Vibrational levels v = 0 to 5 of ⁷⁵As¹³⁰Te

The ²Π state of ⁷⁵As¹³⁰Te, not rotating and with electron spin ignored, is modelled in cm⁻¹ on the whole line by

H = −0.9082 d²/dx² + V, V = 27270y² + 2000y³ − 1300y⁴ − 2000y⁵ + 1400y⁶, y = 1 − e⁻ˣ < 1.

Here x = 1.6(r − 2.378) for a bond length r in Å, and the reduced mass 47.517 u gives the kinetic coefficient K = 0.9082. V was fitted to CCSD(T)/def2-TZVPP energies from 2.16 to 2.65 Å (rms error 0.6 cm⁻¹ about its unrounded minimum) and made to keep a single well outside that range; the rounded numbers define H.

Enclose the eigenvalues E₀ < … < E₅. Could a single Morse curve have these 6 levels? All claims are about this model, not about experiment.

Bounds, including derived ones and any figure marked "at least", are rounded outwards (lower ones down, upper ones up). Unless stated otherwise, widths and differences come from the printed numbers.

A lower bound on E₅ from a trial function needs one on E₆ first. The Morse curve M = 26500(y + 0.0033)² − 9 lies under V, since V − M ≈ 8.711 − 174.9y + 770y² + 2000y³ − 1300y⁴ − 2000y⁵ + 1400y⁶ is never negative for y ≤ 1 (Sturm's theorem). Its levels, 311.2967(v + ½) − 0.9082(v + ½)² − 9, are lower bounds by the min–max principle: E₀ ≥ 146.4, E₁ ≥ 455.9, E₂ ≥ 763.5, E₃ ≥ 1069.4, E₄ ≥ 1373.4, E₅ ≥ 1675.6 and E₆ ≥ 1976.0.

As trial functions take φ_v = exp(−(172.73 − v)x − 173e⁻ˣ) L_v^(345.46 − 2v)(346e⁻ˣ), with L a Laguerre polynomial. They are the eigenfunctions of a Morse curve close to 27182(y + 0.00133)², and their mean energies ε and variances σ² are rational. Kato's inequalities, ε − σ²/(β − ε) ≤ E_v ≤ ε + σ²/(ε − α) for E_(v−1) ≤ α < ε < β ≤ E_(v+1), pass each level's best bound so far to its neighbour. Going down, the first step is 1704.4508 − 42.660/(1976.0 − 1704.4508) for E₅. Going up from E₀ ≤ 157.158, the first step is 470.1153 + 19.29/312.9573 for E₁.

v | ε | σ² | lower | upper
0 | 157.1573 | 9.407 | 157.127 | 157.158
1 | 470.1153 | 19.29 | 470.053 | 470.177
2 | 781.3258 | 17.72 | 781.268 | 781.383
3 | 1090.7866 | 15.23 | 1090.737 | 1090.836
4 | 1398.4956 | 20.92 | 1398.427 | 1398.564
5 | 1704.4508 | 42.660 | 1704.293 | 1704.591

Lehmann's method uses all functions at once: if (H − λ)(H − 1976.0) is negative on a j-dimensional space, at least j levels lie between λ and 1976.0, and as at most 6 lie below that, E_(6−j) > λ. Take exp(−(167.73 + k)x − 173e⁻ˣ) for k = 0, …, N − 1, which span φ₀ to φ₅ at N = 6. With Ritz values from above, the widths, in parts per million of the fundamental (313.0 cm⁻¹), are as follows. The first row is the table above, and the others are taken before rounding. Only the first row's time includes optimizing the exponents.

functions | E₀ | E₁ | E₂ | E₃ | E₄ | E₅ | time
one each | 99 | 400 | 370 | 320 | 440 | 950 | 700 ms
N = 6 | <0.001 | 0.049 | 2.7 | 32 | 91 | 420 | 10 ms
N = 10 | <0.001 | <0.001 | <0.001 | <0.001 | 0.0014 | 0.13 | 10 ms
N = 14 | <0.001 | <0.001 | <0.001 | <0.001 | <0.001 | <0.001 | 20 ms

For v = 2 and 3, ε is provably below E_v (by up to 0.0081), so the mean alone would have been a false upper bound. The best of these enclosures for ⁷⁵As¹³⁰Te, rounded outwards, are:

v | E_v | E_v − 2E_(v−1) + E_(v−2)
0 | [157.12877, 157.12878] | –
1 | [470.11388, 470.11389] | –
2 | [781.33385, 781.33386] | [−1.76516, −1.76512]
3 | [1090.78838, 1090.78839] | [−1.76546, −1.76542]
4 | [1398.47708, 1398.47709] | [−1.76585, −1.76581]
5 | [1704.39953, 1704.39954] | [−1.76627, −1.76623]

A Morse spectrum has equal second differences, so these levels are not one. Extrapolating it from the lowest three gives 10E₂ − 15E₁ + 6E₀ for v = 5. That lies in [1704.40277, 1704.40308], and is too high by at least 0.0032 cm⁻¹.

Gaps and ratios use the printed bounds unless stated. Intermediate decimals and uncertified values are each rounded from full precision.